Raising a lower bound with T1 and T2 operators, a few at a time: two N–F σ bonds of difluoramine with its F1–N and N–F3 bonds stretched to 1.85 Å

Difluoramine (F₂HN, SMILES FNF, with its heavy atoms numbered from the left), with its F1–N and N–F3 bonds stretched from 1.38 to 1.85 Å. We keep 4 electrons in 4 localized RHF/cc-pVDZ orbitals, and freeze the other 22. Filled in the mean field: 1 = σ(F1–N), 2 = σ(N–F3). Empty: 3 = σ*(F1–N), 4 = σ*(N–F3).

Let a_p and b_p remove an up and a down electron from orbital p, and E_pq = a_p†a_q + b_p†b_q. Then H = Σ h_pq E_pq + ½ Σ (pq|rs) (E_pq E_rs − δ_qr E_ps) is defined by these rounded integrals, with h_pq = h_qp and (pq|rs) = (qp|rs) = (rs|pq). Any others are set to zero. That can drop small repulsion integrals, apart from their mean field, which we add to h. With that and the rounding, this H is only a model of the active space. Energies are in millihartree.
h11 = −1867, h22 = −1867, h33 = −1615, h44 = −1615, h12 = −24, h13 = 64, h14 = −13, h23 = 13, h24 = −64, h34 = 23
(11|11) = 633, (11|22) = 295, (11|33) = 572, (11|44) = 356, (22|22) = 633, (22|33) = 356, (22|44) = 572, (33|33) = 612, (33|44) = 452, (44|44) = 612
(12|12) = 6, (13|13) = 224, (14|14) = 10, (23|23) = 10, (24|24) = 224, (34|34) = 22
(11|12) = 2, (11|13) = 105, (11|14) = −8, (11|23) = −17, (11|24) = 88, (11|34) = −6, (22|12) = 2, (22|13) = −88, (22|14) = 17, (22|23) = 8, (22|24) = −105, (22|34) = −6, (33|12) = 7, (33|13) = −17, (33|14) = −4, (33|23) = −12, (33|24) = 130, (33|34) = 4, (44|12) = 7, (44|13) = −130, (44|14) = 12, (44|23) = 4, (44|24) = 17, (44|34) = 4
(12|13) = −12, (12|14) = 7, (12|23) = −7, (12|24) = 12, (12|34) = −8, (13|14) = −11, (13|23) = −3, (13|24) = −56, (13|34) = −11, (14|23) = −8, (14|24) = −3, (14|34) = −13, (23|24) = −11, (23|34) = 13, (24|34) = 11

E₀ is the lowest energy of this finite-basis H for N↑ = 2 up and N↓ = 2 down electrons. Write u_p = a_p†a_p and d_p = b_p†b_p for the occupations. ⟨H⟩ is linear in the moments, the expectation values of normal-ordered products, which make up the reduced density matrices (RDMs). As H is real, we can take the state to be real, so that a product and its adjoint have the same moment. We also average every state over exchanging up and down, so that ⟨d1⟩ = ⟨u1⟩ and so on. Minimizing ⟨H⟩ over all values of the moments that meet a chosen set of necessary conditions is a semidefinite program, and gives a lower bound (the variational 2-RDM method, or bootstrap).

The N-representability conditions that we impose are:
- Sum rules: ⟨(N↑ − 2)X⟩ = ⟨(N↓ − 2)X⟩ = 0, where X is 1, a_p†a_q or b_p†b_q.
- The square O†O has ⟨O†O⟩ ≥ 0 for every real combination O of the operators in a chosen basis, so that their moment matrix ⟨A†B⟩ is positive semidefinite. It has a block for each way of changing N↑ and N↓, up to exchanging them: a†a (with b†b and 1), a†b, aa, ba, a†a†, a†b†, a and a†. Complete blocks give the P (pair), Q (hole pair) and G (particle–hole) conditions.

For a cubic operator O, the three-body terms cancel in the anticommutator {O†, O} = O†O + OO†, which we take as its square. So ⟨{O†, O}⟩ ≥ 0 is one more condition on the same moments (Erdahl). Cubic operators in the basis get blocks of their own, with entries ⟨{A†, B}⟩. The blocks are a†aa (with b†ba) and b†aa, which if complete give the T2 condition, and aaa and baa, which give T1. As in the T2′ condition, block a†aa can also take linear operators L′ and L″, through ⟨(O + L′)†(O + L′) + (O + L″)(O + L″)†⟩ ≥ 0.

This H is small enough to diagonalize, so we do that first. To make a trial state, we take the main kets of the exact lowest state, and optimize and round their amplitudes. This trial state, which we don't normalize, gives an upper bound. In its kets, pq creates the singlet pair a_p†b_q† + a_q†b_p†, and pp creates a_p†b_p†.
ψ = 500|11 22⟩ − 147|11 44⟩ − 147|22 33⟩ + 40|33 44⟩ + 25|11 24⟩ − 25|13 22⟩ − 18|12 34⟩ + 8|11 34⟩ + 8|22 34⟩ + 5|11 23⟩ − 5|14 22⟩ − 4|12 33⟩ − 4|12 44⟩ + 4|14 33⟩ − 4|23 44⟩ + 3|13 24⟩
Its energy is U ≈ −5172.153, and its correlation energy, counted from its first ket, is 138. The orbitals hold 1.83, 1.83, 0.17 and 0.17 electrons. By the gap we mean U minus the lower bound, and by a gain or loss a rise or fall of the lower bound. We also use E₀ to judge our progress and decide when to stop.

We start with every linear and quadratic operator in the basis. The bound is then −5175.60.

At each step we look for single operators or small groups that would rule out the current minimizer, and shortlist them, mainly by cheap estimates that use ψ. We try each candidate by solving again, and keep the one that raises the bound most per operator. Those that we show or work through are picked afterwards: the winner, and a sample that favours large gains and violations. Choices are made before rounding, and ties or very near ties are broken arbitrarily. Gains, losses and computed bounds follow from the rounded gaps, so a very small gain or loss shows as zero. Moments, matrix entries, weights and other diagnostics are each rounded from unrounded values, so they can disagree in the last digits, or show as zero when small. Numbers are computed in floating point unless they are called proved. Proved bounds are rounded outwards, and the windows between them come from the printed numbers, as do percentages. By the minimizer we mean the optimal moments, taken near their analytic centre if they aren't unique.

The dual solution is a certificate: it writes ⟨H⟩ as the bound plus nonnegative terms, such as weighted squares. A term's slack is its value in ψ, so the slacks add up to the gap and show where the bound, or ψ, falls short. In a tight certificate, an operator's square can therefore have a large weight only if the operator nearly annihilates ψ. A certificate's split into squares isn't unique, so squares that we quote in different places can come from different splits.

Step 1. The gap is 3.45. We try 22 candidates, and show 11.
Terms with most slack, taking at most one from each block: the square of a1†a3 − a2†a4 + b1†b3 − b2†b4 + … with weight 132 has 1.6; the square of b4a3 + b3a4 + 0.18 b3a3 + 0.18 b4a4 + … with weight 44 has 0.6.
(a) The minimizer has ⟨u3d3⟩ = 0.083 (0.078 in ψ) and ⟨a1†b4†b3a2⟩ = 0.027 (0.017 in ψ; coefficient −32 in ⟨H⟩, counting every term with this moment). For A = b3†a3a1 and B = b4†a3a2,
⟨{A†, A}⟩ = ⟨u3⟩ + ⟨u1u3⟩ − ⟨u1d3⟩ − ⟨u3d3⟩ = 0.0000
⟨{A†, B}⟩ = −⟨a1†b4†b3a2⟩ = −0.027, ⟨{B†, B}⟩ = ⟨u4⟩ + ⟨u2u3⟩ − ⟨u2d4⟩ − ⟨u3d4⟩ = 0.14
So O = A + 0.2B has ⟨{O†, O}⟩ = −0.0052, against 0.0016 in ψ.
Adding b3†a3a1 and b4†a3a2 gains 0.39, though neither helps alone.
(b) The minimizer has ⟨u4d4⟩ = 0.083 (0.078 in ψ) and ⟨a1†b2†b3a4⟩ = 0.050 (0.033 in ψ; coefficient −32 in ⟨H⟩). For A = b4†a4a2 and B = b1†a4a3,
⟨{A†, A}⟩ = ⟨u4⟩ + ⟨u2u4⟩ − ⟨u2d4⟩ − ⟨u4d4⟩ = 0.0000
⟨{A†, B}⟩ = −⟨a1†b2†b3a4⟩ = −0.050, ⟨{B†, B}⟩ = ⟨u1⟩ − ⟨u1d3⟩ − ⟨u1d4⟩ + ⟨u3u4⟩ = 0.85
So O = A + 0.06B has ⟨{O†, O}⟩ = −0.0029, against 0.0019 in ψ.
Adding b1†a4a3 and b4†a4a2 gains 0.24, though neither helps alone.
Gains from other candidates: b3†a3a1, b4†a4a1 and b4†a3a2 → 0.48; b3†a4a1, b3†a3a2 and b4†a4a2 → 0.48; b3†a4a1 and b4†a4a2 → 0.39; b2a2a1 and b3a4a2 → 0.24; b1a3a1 → 0.02; b4a3a1 and b3a3a2 → 0.39; b4a4a1, b4a3a2 and b3a4a2 → 0.48; b4a4a1 and b3a4a2 → 0.39; b2a3a2 and b1a4a2 → 0.25.
We keep b3†a3a1 and b4†a3a2. The new certificate has b4†a3a2 in the square of b3†a3a1 + 0.13 b4†a3a2, with weight 130.

Step 2. The gap is 3.06. We try 45 candidates, and show 5.
Gains from some candidates: b2†a3a1 → 0.03; b3†a4a2 → 0.03; b4†a4a1 → 0.09; b4a3a1, b3a4a1 and b3a3a2 → 0.12; b2a3a2 and b1a4a2 → 0.08.
A larger group can help where its members can't. So when progress is slow, we may also add many of a block's operators at once, and repeatedly drop those that the certificate needs least. Of the groups along the way that are small enough for one step (never over 14) and keep over 15% of the gain that the pruning starts with, we take the one that gains most per operator. Blocks that are hardly violated or lack fewer than four operators are left out. A dash means that the operators added gain too little to be worth pruning, or that pruning left no such group. In block a†aa the pruning starts from only 64 of the missing operators.
block | lowest eigenvalue if complete | missing operators | gain from all | group left by pruning | its gain | per operator
a†aa | −0.013 | 96 | 2.72 | – | – | –
b†aa | −0.0067 | 22 | 1.83 | b2†a4a1, b2†a3a2, b2†a4a3, b4†a4a3 | 0.53 | 0.13
baa | −0.0067 | 24 | 1.83 | b2a2a1, b4a2a1, b2a4a1, b4a4a1, b2a3a2 | 0.46 | 0.092
We keep b2†a4a1, b2†a3a2, b2†a4a3 and b4†a4a3.

Step 3. The gap is 2.534. We try 24 candidates, and show 6.
Slack in each block or other part of the certificate, leaving out any that rounds to zero: a†a 1.54, a†b 0.11, ba 0.43, a†b† 0.19, b†aa 0.26.
Gains from some candidates: b1†a2a1 → 0.021; b1†a4a3 → 0.091; b1†a4a3, b2†a3a1 and b3†a4a3 → 0.231; b3†a4a1 → 0.025; b3†a4a3 → 0.038; b1a2a1 and b3a2a1 → 0.057.
We again add many operators at once and prune them. In block a†aa the pruning starts from only 64 of the missing operators.
block | lowest eigenvalue if complete | missing operators | gain from all | group left by pruning | its gain | per operator
a†aa | −0.0089 | 96 | 2.193 | – | – | –
b†aa | −0.0047 | 18 | 1.300 | b1†a2a1, b1†a4a1, b1†a4a2, b1†a4a3, b3†a2a1, b3†a4a1, b3†a3a2, b3†a4a2, b3†a4a3 | 0.965 | 0.107
baa | −0.0047 | 24 | 1.300 | b1a2a1, b2a2a1, b3a2a1, b4a2a1, b2a4a1, b3a4a1, b4a4a1, b1a3a2, b2a3a2, b3a3a2, b1a4a2, b4a4a2, b1a4a3, b3a4a3 | 0.769 | 0.055
We keep b1†a2a1, b1†a4a1, b1†a4a2, b1†a4a3, b3†a2a1, b3†a4a1, b3†a3a2, b3†a4a2 and b3†a4a3.

In tables, O combines the new operators, and perhaps some already in the basis, so that its square has a negative average at the minimizer.

Step 4. The gap is 1.569. We try 22 candidates, and show 8.
Slack by part: a†a 0.87, a†b 0.09, ba 0.22, a†b† 0.22, b†aa 0.17.
The minimizer has ⟨u2d3⟩ = 0.081 (0.076 in ψ). For A = b2†a3a2, B = b2†a3a1, C = b4†a4a3 and D = b2†a4a1,
⟨{A†, A}⟩ = ⟨u2⟩ + ⟨u2u3⟩ − ⟨u2d2⟩ − ⟨u2d3⟩ = 0.00567
⟨{A†, B}⟩ = ⟨u3a1†a2⟩ − ⟨d2a1†a2⟩ = −0.00131, ⟨{B†, B}⟩ = ⟨u2⟩ + ⟨u1u3⟩ − ⟨u1d2⟩ − ⟨u2d3⟩ = 0.0009
⟨{A†, C}⟩ = ⟨a2†b4†b2a4⟩ = 0.00299, ⟨{B†, C}⟩ = ⟨a1†b4†b2a4⟩ = −0.00009, ⟨{C†, C}⟩ = ⟨u4⟩ + ⟨u3u4⟩ − ⟨u3d4⟩ − ⟨u4d4⟩ = 0.0028
⟨{A†, D}⟩ = ⟨a1†a4†a3a2⟩ = 0.0244, ⟨{B†, D}⟩ = ⟨u1a3†a4⟩ − ⟨d2a3†a4⟩ = −0.0007, ⟨{C†, D}⟩ = −⟨a1†b4†b2a3⟩ = 0.0062, ⟨{D†, D}⟩ = ⟨u2⟩ + ⟨u1u4⟩ − ⟨u1d2⟩ − ⟨u2d4⟩ = 0.157
So O = A + 0.8B − 0.7C − 0.1D has ⟨{O†, O}⟩ = −0.00089, against 0.00065 in ψ.
Adding b2†a3a1 gains 0.039.
Other candidates:
add | O | ⟨{O†, O}⟩ | in ψ | gain
b1†a3a1 | b1†a3a1 + 0.9 b4†a4a3 + 0.1 b2†a4a1 − 0.05 b2†a4a3 | −0.0020 | 0.00066 | 0.090
b2†a2a1 | b1†a2a1 + 0.5 b2†a2a1 − 0.3 b1†a4a1 − 0.06 b3†a2a1 | −0.00050 | 0.00033 | 0.046
b2†a4a2 | b1†a2a1 + 0.9 b2†a4a2 − 0.1 b3†a2a1 | −0.0014 | 0.0012 | 0.070
b4†a4a1 | b4†a4a3 + 0.5 b4†a4a1 − 0.12 b4†a3a2 − 0.07 b2†a4a3 − 0.05 b2†a4a1 + 0.02 b1†a4a3 | −0.00053 | 0.00024 | 0.010
b4†a4a2 | b1†a2a1 + 0.9 b4†a4a2 + 0.1 b3†a4a1 − 0.06 b3†a2a1 | −0.0015 | 0.0010 | 0.085
b2a3a1, b1a4a3, b3a4a3 | b1a4a3 − 0.9 b2a3a1 − 0.1 b3a4a3 | −0.0014 | 0.0012 | 0.015
b4a3a1, b1a4a3, b3a4a3 | b1a4a3 − 0.6 b4a3a1 − 0.05 b3a4a3 | −0.00077 | 0.00087 | 0.008
We keep b1†a3a1, which takes two electrons from σ(F1–N) and σ*(F1–N) and puts one into σ(F1–N).

Step 5. The gap is 1.479. We try 17 candidates, and show 7.
Terms with most slack: the square of a2†a4 + b2†b4 − 0.93 a1†a3 − 0.93 b1†b3 + … with weight 76 has 0.76; the square of a2†b2† − 0.95 a1†b2† − 0.95 a2†b1† + 0.83 a1†b1† + … with weight 28 has 0.26; the square of b4a4 + 0.81 b3a3 + 0.77 b4a3 + 0.77 b3a4 + … with weight 45 has 0.18.
Gains from some candidates: b2†a2a1 → 0.050; b1†a3a2, b2†a2a1 and b4†a2a1 → 0.150; b2†a2a1 and b4†a2a1 → 0.087; b2†a4a2 → 0.032; b4†a2a1 → 0.017; b2a3a2 and b4a4a2 → 0.000; b3a4a2, b2a4a3 and b4a4a3 → 0.004.
We again add many operators at once and prune them. In block a†aa the pruning starts from only 64 of the missing operators.
block | lowest eigenvalue if complete | missing operators | gain from all | group left by pruning | its gain | per operator
a†aa | −0.0054 | 96 | 1.153 | – | – | –
b†aa | −0.0020 | 8 | 0.245 | b2†a2a1, b4†a2a1, b4†a3a1, b4†a4a1 | 0.167 | 0.042
baa | −0.0020 | 24 | 0.245 | b1a2a1, b2a2a1, b4a2a1, b1a4a1, b2a4a1, b3a4a1, b4a4a1, b4a3a2, b2a4a2, b4a4a2, b1a4a3, b2a4a3, b3a4a3, b4a4a3 | 0.100 | 0.0071
We keep b2†a2a1, which takes two electrons from σ(F1–N) and σ(N–F3) and puts one into σ(N–F3).

Step 6. The gap is 1.429. We try 20 candidates, and show 6.
The minimizer has ⟨u1d4⟩ = 0.081 (0.076 in ψ) and ⟨u2d3⟩ = 0.081 (0.076 in ψ). For A = b4†a3a1, B = b2†a3a2, C = b2†a4a1 and D = b2†a4a3,
⟨{A†, A}⟩ = ⟨u4⟩ + ⟨u1u3⟩ − ⟨u1d4⟩ − ⟨u3d4⟩ = 0.00011
⟨{A†, B}⟩ = −⟨a1†b2†b4a2⟩ = 0.00038, ⟨{B†, B}⟩ = ⟨u2⟩ + ⟨u2u3⟩ − ⟨u2d2⟩ − ⟨u2d3⟩ = 0.00544
⟨{A†, C}⟩ = −⟨a2†b3†b4a4⟩ = 0.0048, ⟨{B†, C}⟩ = ⟨a1†a4†a3a2⟩ = 0.0237, ⟨{C†, C}⟩ = ⟨u2⟩ + ⟨u1u4⟩ − ⟨u1d2⟩ − ⟨u2d4⟩ = 0.157
⟨{A†, D}⟩ = ⟨a1†b2†b4a4⟩ = 0.0047, ⟨{B†, D}⟩ = ⟨d2a2†a4⟩ − ⟨u3a2†a4⟩ = 0.0413, ⟨{C†, D}⟩ = ⟨u4a1†a3⟩ − ⟨d2a1†a3⟩ = 0.033, ⟨{D†, D}⟩ = ⟨u2⟩ − ⟨u2d3⟩ − ⟨u2d4⟩ + ⟨u3u4⟩ = 0.83
So O = A + 0.7B − 0.13C − 0.04D has ⟨{O†, O}⟩ = −0.00062, against 0.00022 in ψ.
Adding b4†a3a1 gains 0.031.
Other candidates:
add | O | ⟨{O†, O}⟩ | in ψ | gain
b1†a3a2, b2†a4a2, b4†a2a1 | b2†a2a1 + 0.4 b1†a4a1 − 0.4 b2†a4a2 − 0.4 b3†a3a1 − 0.15 b1†a3a2 + 0.06 b4†a2a1 | −0.00065 | 0.00026 | 0.137
b1†a3a2, b4†a2a1 | b2†a2a1 + 0.8 b1†a4a1 − 0.15 b1†a3a2 − 0.1 b2†a4a1 + 0.08 b4†a2a1 − 0.03 b1†a4a3 | −0.00081 | 0.00031 | 0.100
b2†a4a2, b4†a4a1, b4†a4a2 | b2†a2a1 − 0.9 b3†a4a3 + 0.9 b4†a4a2 + 0.7 b4†a4a1 + 0.6 b2†a4a2 + 0.06 b2†a4a3 | −0.0012 | 0.00074 | 0.064
b4†a4a2 | b3†a4a3 − 0.7 b4†a4a2 − 0.1 b3†a4a1 + 0.06 b1†a4a3 − 0.02 b2†a4a3 | −0.00054 | 0.00019 | 0.044
b2a3a2, b3a3a2, b4a4a2 | b4a4a2 + 0.03 b2a3a2 − 0.01 b3a3a2 | −0.000062 | 0.00010 | 0.003
We keep b1†a3a2 and b4†a2a1. To see why b2†a2a1 and b4†a2a1 go together, note that b2†a2a1|11 24⟩ = −b4†a2a1|11 22⟩. These kets have amplitudes 25 and 500 in ψ, so they cancel in b2†a2a1 + 0.05 b4†a2a1. Its square averages to 0.00024 in ψ, against 0.0023 for b2†a2a1 alone.

Step 7. The gap is 1.329. We try 13 candidates, and show 2.
The minimizer has ⟨u2d3⟩ = 0.081 (0.076 in ψ). For A = b2†a4a2, B = b3†a3a2, C = b1†a3a2 and D = b3†a4a1,
⟨{A†, A}⟩ = ⟨u2⟩ + ⟨u2u4⟩ − ⟨u2d2⟩ − ⟨u2d4⟩ = 0.002223
⟨{A†, B}⟩ = −⟨a2†b3†b4a3⟩ = 0.002033, ⟨{B†, B}⟩ = ⟨u3⟩ + ⟨u2u3⟩ − ⟨u2d3⟩ − ⟨u3d3⟩ = 0.00591
⟨{A†, C}⟩ = −⟨a1†b4†b3a2⟩ = −0.01740, ⟨{B†, C}⟩ = ⟨a1†a3⟩ − ⟨d2a1†a3⟩ − ⟨d3a1†a3⟩ = −0.00866, ⟨{C†, C}⟩ = ⟨u1⟩ − ⟨u1d2⟩ − ⟨u1d3⟩ + ⟨u2u3⟩ = 0.1573
⟨{A†, D}⟩ = −⟨a1†b2†b3a2⟩ = 0.00138, ⟨{B†, D}⟩ = ⟨a1†a4†a3a2⟩ = 0.0236, ⟨{C†, D}⟩ = 0, ⟨{D†, D}⟩ = ⟨u3⟩ + ⟨u1u4⟩ − ⟨u1d3⟩ − ⟨u3d4⟩ = 0.157
So O = A − 0.4B + 0.09C + 0.06D has ⟨{O†, O}⟩ = −0.000094, against 0.00053 in ψ.
Adding b2†a4a2 gains 0.037.
Other candidates:
add | O | ⟨{O†, O}⟩ | in ψ | gain
b4†a4a2 | b3†a4a3 − 0.8 b4†a4a2 − 0.1 b3†a4a1 + 0.06 b1†a4a3 − 0.02 b2†a4a3 | −0.00069 | 0.00030 | 0.036
We keep b2†a4a2, which takes two electrons from σ(N–F3) and σ*(N–F3) and puts one into σ(N–F3). The new certificate has b2†a4a2 in the square of b2†a4a2 + 0.62 b4†a4a3 − 0.27 b3†a4a3 + 0.22 b1†a4a2 + …, with weight 131.

Step 8. The gap is 1.292. We try 7 candidates, and show 3.
add | O | ⟨{O†, O}⟩ | in ψ | gain
b4†a3a1 | b4†a3a1 − 0.9 b3†a4a3 + 0.3 b1†a3a1 + 0.3 b3†a3a1 + 0.07 b3†a4a1 − 0.06 b1†a4a3 | −0.00016 | 0.00021 | 0.005
b4†a4a1 | (no short one found with round coefficients and a sizeable violation) | – | – | 0.026
b4†a4a1, b4†a4a2 | b4†a4a2 + 0.5 b4†a4a1 + 0.07 b3†a4a1 + 0.04 b2†a4a3 − 0.04 b4†a2a1 + 0.022 b1†a4a3 | −0.000068 | 0.000089 | 0.039
We keep b4†a4a1, which takes two electrons from σ(F1–N) and σ*(N–F3) and puts one into σ*(N–F3). Note that b4†a4a1|11 24⟩ = b4†a2a1|11 22⟩. These kets have amplitudes 25 and 500 in ψ, so they cancel in b4†a4a1 − 0.05 b4†a2a1. Its square averages to 0.0036 in ψ, against 0.0055 for b4†a4a1 alone. The new certificate has b4†a4a1 in the square of b3†a3a2 − 0.85 b4†a4a1 + 0.56 b2†a2a1 + 0.46 b1†a4a2 + …, with weight 114, and its cross terms with b4†a4a1 supply 108 of the coefficient 448 of ⟨a2†b4†b2a4⟩ in ⟨H⟩.

Step 9. The gap is 1.266. We try 7 candidates, and show 2.
add | O | ⟨{O†, O}⟩ | in ψ | gain
b2†a3a1 | b2†a3a1 + 0.6 b2†a2a1 − 0.6 b2†a3a2 + 0.07 b4†a2a1 + 0.05 b2†a4a3 + 0.03 b4†a3a2 | −0.000083 | 0.00017 | 0.020
b4†a3a1 | b4†a3a1 − 0.9 b3†a4a3 + 0.3 b1†a3a1 + 0.3 b3†a3a1 + 0.07 b3†a4a1 − 0.06 b1†a4a3 | −0.00015 | 0.00021 | 0.008
We keep b2†a3a1, which takes two electrons from σ(F1–N) and σ*(F1–N) and puts one into σ(N–F3). The new certificate has b2†a3a1 in the square of b2†a3a2 − 0.51 b2†a3a1 − 0.49 b1†a4a2 − 0.45 b3†a4a3 + …, with weight 152.

At steps 7 and 9 we also tried adding many operators at once and pruning them, but got no better small group. With 22 operators added, the bound is −5173.399 and the gap is 1.246. We stop here, after trying two more steps and undoing them, because they gain little per operator. The first one's best candidate, b4†a3a1, would gain only 0.012. Adding many operators at once and pruning them gives no better small group.

Gains from completing one block: a†aa → 0.954; b†aa → 0.012; aaa → 0.000; baa → 0.012.
Completing every cubic block would leave a gap of 0.277.

Call an orbital full if it holds over 1.5 electrons in ψ, empty if under 0.5, and otherwise half-full. This is what the bound loses when a whole class of operators is taken out of the basis, leaving aside the constant and any linear operators:
takes electrons from | puts them into | operators | loss
full, full | full | 2 | 0.074
empty, full | full | 8 | 0.925
empty, empty | full | 2 | 0.219
full, full | empty | 2 | 0.178
empty, full | empty | 6 | 0.661
empty, empty | empty | 2 | 0.124

The sum-of-squares certificate for the conditions that we chose, rounded to rational numbers and verified in exact arithmetic, proves E₀ ≥ −5173.399. These are some of its main squares:
weight | operator | slack
603 | a1†b1† + 0.28 a3†b3† + 0.21 a1†b3† + 0.21 a3†b1† + … | 0.03
576 | a2†b2† + 0.27 a4†b4† − 0.22 a2†b4† − 0.22 a4†b2† + … | 0.03
72 | b2†b4 + 0.95 a2†a4 − 0.92 b1†b3 − 0.88 a1†a3 + … | 0.60
216 | b2†a3a2 − 0.6 b1†a4a1 − 0.36 b2†a3a1 + 0.26 b4†a4a3 + … | 0.02
195 | b2†a2a1 + 0.64 b3†a3a2 + 0.59 b1†a2a1 − 0.35 b4†a4a1 + … | 0.04
139 | b3†a4a3 + 0.61 b1†a4a2 − 0.41 b1†a4a1 + 0.35 b3†a3a2 + … | 0.02
Note that a1†b1†|22 33⟩ = a3†b3†|11 22⟩. These kets have amplitudes −147 and 500 in ψ, so they cancel in a1†b1† + 0.29 a3†b3†. Its square averages to 0.00095 in ψ, against 0.078 for a1†b1† alone.
Note that a2†b2†|11 44⟩ = a4†b4†|11 22⟩. These kets have amplitudes −147 and 500 in ψ, so they cancel in a2†b2† + 0.29 a4†b4†. Its square averages to 0.00095 in ψ, against 0.078 for a2†b2† alone.

With the trial state, we have proved −5173.399 ≤ E₀ ≤ −5172.152, a window of 1.247, or 0.90% of ψ's correlation energy. Our earlier diagonalization gave E₀ ≈ −5172.199, so the lower bound is off by 1.200 and the upper by 0.047.